Temple and Schur bounds for Cr₂Mn₂ as an open chain of 4

Sites 1, 2 are Cr³⁺ (s = 3/2); sites 3, 4 are Mn²⁺ (s = 5/2). H = Σ J Sᵢ·Sⱼ over 3 bonds (model values, cm⁻¹):
J = 8 on 1–2, 2–3
J = 2 on 3–4
Bound E(S), the lowest energy of total spin S, and find the ground state's spin.

Bounds are rounded outwards (lower ones down, upper ones up), and the squared elements w and the terms of Schur's sum are rounded up. Errors and differences come from the printed numbers.

With S(…) summing spins, H is H₀ = 8 S(1,3)·S₂ plus V = 2 S₃·S₄. If S(1,3) and S(1,2,3) have spins a and b, H₀ has Kambe's levels ε = −4 a(a+1) + 4 b(b+1) − 15. Also 2 S₃·S₄ ≥ −2×(5/2)×(5/2 + 1) = −17.5.

By Weyl, a sector's nth level is at least its nth ε − 17.5; ρ is this bound for n = 2. Its first Kambe state has ⟨H⟩ = η ≥ E, where each bond of V adds J × projection factors × the dot product of the groups it joins. V's squared elements w to other states follow from 6j symbols, and only nonzero ones are listed. Temple gives E ≥ η − Σw/(ρ − η) if η < ρ. The Schur complement gives E ≥ L if L < ρ and Σ w/(ε − 17.5 − L) ≤ η − L.

S = 0, 4 multiplets: (a, b) = (4, 5/2) at ε = −60, (3, 5/2) at −28, (2, 5/2) at −4, (1, 5/2) at 12.
  η = −60 + 2×(25/28)×(−35/4) = −75.625, and ρ = −45.5.
  To (3, 5/2) at −28: w = 2²×2025/1792 < 4.521
  Temple: E ≥ −75.625 − 4.521/30.125 ≥ −75.776.
  Schur: L = −75.775 works, as 4.521/30.275 ≤ 0.1494 ≤ 0.15.

S = 1, 10 multiplets: (a, b) = (4, 5/2) at ε = −60, (3, 3/2) at −48, (4, 7/2) at −32, (3, 5/2) at −28, …
  η = −60 + 2×(25/28)×(−31/4) = −4135/56, between −73.8393 and −73.8392, and ρ = −65.5.
  To (3, 3/2) at −48: w = 2²×9/8 = 4.5
  To (4, 7/2) at −32: w = 2²×1875/3136 < 2.392
  To (3, 5/2) at −28: w = 2²×77841/87808 < 3.546
  To (3, 7/2) at 0: w = 2²×75/21952 < 0.01367
  Temple: E ≥ −73.8393 − 10.45167/8.3392 ≥ −75.093.
  Schur: L = −74.555 works, as 4.5/9.055 + 2.392/25.055 + 3.546/29.055 + 0.01367/57.055 ≤ 0.497 + 0.0955 + 0.1221 + 0.0003 = 0.7149 ≤ 0.7157.

S = 2, 14 multiplets: (a, b) = (4, 5/2) at ε = −60, (3, 3/2) at −48, (2, 1/2) at −36, (4, 7/2) at −32, …
  η = −60 + 2×(25/28)×(−23/4) = −3935/56, between −70.26786 and −70.26785, and ρ = −65.5.
  To (3, 3/2) at −48: w = 2²×81/28 < 11.572
  To (4, 7/2) at −32: w = 2²×10125/6272 < 6.4573
  To (3, 5/2) at −28: w = 2²×42849/87808 < 1.952
  To (3, 7/2) at 0: w = 2²×405/43904 < 0.036899
  Temple: E ≥ −70.26786 − 20.018199/4.76785 ≥ −74.467.
  Schur: L = −72.321 works, as 11.572/6.821 + 6.4573/22.821 + 1.952/26.821 + 0.036899/54.821 ≤ 1.69653 + 0.28296 + 0.07278 + 0.00068 = 2.05295 ≤ 2.05314.

S = 3, 15 multiplets: (a, b) = (4, 5/2) at ε = −60, (3, 3/2) at −48, (2, 1/2) at −36, (4, 7/2) at −32, …
  η = −60 + 2×(25/28)×(−11/4) = −3635/56, between −64.91072 and −64.91071, and ρ = −65.5.
  To (3, 3/2) at −48: w = 2²×243/56 < 17.358
  To (4, 7/2) at −32: w = 2²×16875/6272 < 10.763
  To (3, 5/2) at −28: w = 2²×9801/87808 < 0.44648
  To (3, 7/2) at 0: w = 2²×675/43904 < 0.061498
  Temple fails, as η ≥ ρ.
  Schur: L = −69.649 works, as 17.358/4.149 + 10.763/20.149 + 0.44648/24.149 + 0.061498/52.149 ≤ 4.18366 + 0.53418 + 0.01849 + 0.00118 = 4.73751 ≤ 4.73828.

Diagonalization certifies −75.752330 ≤ E(0) ≤ −75.752329. Errors from that upper end, relative to η − E ≈ −75.625 + 75.752329 = 0.127329, with Schur and Ritz keeping the lowest Kambe states exactly:
  Weyl: ≥ −77.5 (1373%)
  Temple: ≥ −75.776 (19%)
  1 state: ≥ −75.775 (18%), ≤ −75.625 (100%)
  2 states: ≥ −75.75244 (0.087%), ≤ −75.75157 (0.60%)
  3 states: ≥ −75.752331 (<0.01%), ≤ −75.752327 (<0.01%)
Second-order perturbation theory, −75.625 − 4.521/32 ≈ −75.766, is too low by 11% of η − E.

For other spins Weyl gives E(4) ≥ −77.5 from (4, 5/2), E(5) ≥ −77.5 from (4, 5/2), E(6) ≥ −49.5 from (4, 7/2), and no less for the rest. Schur improves that to E(4) ≥ −67.324 and E(5) ≥ −52.618. So S = 0 is lowest, by between −74.555 + 75.752329 = 1.197329 and −73.8392 + 75.75233 = 1.91313 cm⁻¹.